Contact forces on a line: energy bounds for AAB, ABB and AABB with masses 1 : 1

Particles on a continuous line, at zero total momentum, have H = Σpᵢ²/2mᵢ − Σgᵢⱼ δ(xᵢ − xⱼ), with ħ = 1, masses m_A = 1 and m_B = 1, and couplings g_AA = 0, g_AB = 2 and g_BB = −1. Like particles are bosons. Bound the bottom E of the spectrum of AAB, ABB and AABB, and test its stability.

Bounds given as decimals are rounded outwards (lower ones down, upper ones up), and decimal values of ε down. Percentages come from the printed numbers.

Pairs. If the kinetic energy is shared out as Σaᵢⱼpᵢⱼ², with pᵢⱼ conjugate to xᵢ − xⱼ, each attractive pair contributes at least −g²/4a. With μ the reduced mass, the naive a = 1/[2μ(N − 1)], for N particles, drops the pairs' overall motion, and Hall and Post's a = (mᵢ + mⱼ)/(2μΣm) does not. Their optimized version also mixes spectators' momenta into each pᵢⱼ (particles are numbered alphabetically). Percentages are gaps to the best upper bound, relative to its size.
For AAB, the attractive pairs AB get a = 1/2 and E ≥ 2 × (−2) = −4 (93%), or a = 2/3 and E ≥ 2 × (−3/2) = −3 (44%). With p₁₃ = (p₁ − p₃)/2 − (19/82)p₂, the shares can be a = 0.9325, rounded down, and E ≥ −2.145 (3.3%).
For ABB, the attractive pairs AB get a = 1/2 and E ≥ 2 × (−2) = −4 (154%), or a = 2/3 and E ≥ 2 × (−3/2) = −3 (90%). With p₁₂ = (p₁ − p₂)/2 + (19/82)p₃, the shares can be a = 0.9325, rounded down, and E ≥ −2.145 (36%).
For AABB, the attractive pairs AB get a = 1/3 and E ≥ 4 × (−3) = −12 (190%), or a = 1/2 and E ≥ 4 × (−2) = −8 (93%). With p₁₃ = (p₁ − p₃)/2 − (3/35)p₂ + (3/35)p₄, the shares can be a = 0.7282, rounded down, and E ≥ −5.493 (33%).

Orderings. Cut space into the orderings of the particles, and split each contact's g into shares y and y′ for the two orderings that meet there. In one ordering, give the particles numbers u that step up by y from left to right. Completing the squares |∂ᵢΨ + 2mᵢuᵢΨ|², with Σmu shifted to 0, absorbs those shares and leaves the energy ε = −2[Σmu² − (Σmu)²/Σm], so E ≥ min ε. One choice is y = g/2. Another is Barta's, 2mᵢuᵢ = −∂ᵢ ln ψ for ψ = exp(−Σκᵢⱼ|xᵢ − xⱼ|) with κ = μg, and then ε is ψ's local energy. Mirror images are counted together.
For AAB, κ = 0 (AA) and 1 (AB).
ordering | ε for y = g/2 | 2mu from ψ | its ε
AAB | −4/3 | −1, −1, 2 | −3
ABA | −4 | −1, 0, 1 | −1
Halving is limited by ABA, where u = (0, 1, 2) and E ≥ −2[5 − 3²/3] = −4 (93%). Barta's choice is limited by AAB, and gives E ≥ −3 (44%).
For ABB, κ = 1 (AB) and −1/2 (BB).
ordering | ε for y = g/2 | 2mu from ψ | its ε
ABB | −1 | −2, 3/2, 1/2 | −13/4
BAB | −4 | −1/2, 0, 1/2 | −1/4
Halving is limited by BAB, where u = (0, 1, 2) and E ≥ −2[5 − 3²/3] = −4 (154%). Barta's choice is limited by ABB, and gives E ≥ −13/4 (106%).
For AABB, κ = 0 (AA), 1 (AB) and −1/2 (BB).
ordering | ε for y = g/2 | 2mu from ψ | its ε
AABB | −11/8 | −2, −2, 5/2, 3/2 | −33/4
ABAB | −10 | −2, 1/2, 0, 3/2 | −13/4
ABBA | −5/2 | −2, 1/2, −1/2, 2 | −17/4
BAAB | −4 | −3/2, 0, 0, 3/2 | −9/4
Halving is limited by ABAB, where u = (0, 1, 2, 3) and E ≥ −2[14 − 6²/4] = −10 (142%). Barta's choice is limited by AABB, and gives E ≥ −33/4 (100%).

Best shares. Maximizing min ε, with y + y′ ≥ g at each contact, is a convex problem, whose solution is rounded here. The last column compares its multipliers with the orderings' probabilities in the best one-term trial state, each rounded so that they add up to 1. For AAB:
ordering | y | ε | probability
AAB | 0, 1.27 | −2.151 | 0.634 / 0.571
ABA | 0.73, 0.73 | −2.132 | 0.366 / 0.429
So E ≥ −2.151, and with six decimals in y, E ≥ −2.144 (3.2%, 0.05 s).
For ABB:
ordering | y | ε | probability
ABB | 1.33, −0.5 | −1.806 | 0.651 / 0.489
BAB | 0.67, 0.67 | −1.796 | 0.349 / 0.511
So E ≥ −1.806, and with six decimals in y, E ≥ −1.802 (14%, 0.01 s).
For AABB:
ordering | y | ε | probability
AABB | 0, 1.67, −0.5 | −4.283 | 0.294 / 0.208
ABAB | 0.96, 0.33, 0.75 | −4.293 | 0.353 / 0.394
ABBA | 1.25, −0.5, 1.25 | −4.250 | 0.170 / 0.167
BAAB | 1.04, 0, 1.04 | −4.327 | 0.183 / 0.231
So E ≥ −4.327, and with six decimals in y, E ≥ −4.289 (3.7%, 0.02 s).

Upper bounds. The state exp(−Σ c × gap between neighbours) is continuous if each rate c depends only on the two groups that the gap separates, and an ordering then has weight Π1/c, as does its mirror image.
For AAB, ψ has c = 1 (A|AB) and 2 (B|AA), and the weighted mean of its ε gives E ≤ −2. Rates (1.2, 1.8) give −2.057, and a sum of six such terms gives −2.077 (0.3 s).
For ABB, ψ has c = 2 (A|BB) and 1/2 (B|AB), and the weighted mean of its ε gives E ≤ −5/4. Rates (1.8, 0.86) give −1.531, and a sum of six such terms gives −1.576 (0.4 s).
For AABB, ψ has c = 2 (A|ABB), 3/2 (B|AAB), 4 (AA|BB) and 3/2 (AB|AB), and the weighted mean of its ε gives E ≤ −3.905. Rates (2, 1.7, 3.6, 1.9) give −4.073, and a sum of six such terms gives −4.135 (3.2 s).

Result. The same method bounds the fragments, whose energies are the break-up thresholds. For AAB, −2.144 ≤ E ≤ −2.077. The thresholds obey E(AB) ≥ −1 and E(AA) ≥ 0, so AAB is stable by at least 1.0. For ABB, −1.802 ≤ E ≤ −1.576. The thresholds obey E(AB) ≥ −1 and E(BB) ≥ 0, so ABB is stable by at least 0.57. For AABB, −4.289 ≤ E ≤ −4.135. The thresholds obey E(AAB) ≥ −2.144, E(AB) + E(AB) ≥ −2.000, E(ABB) ≥ −1.802 and E(BB) + E(AA) ≥ 0, so AABB is stable by at least 1.9.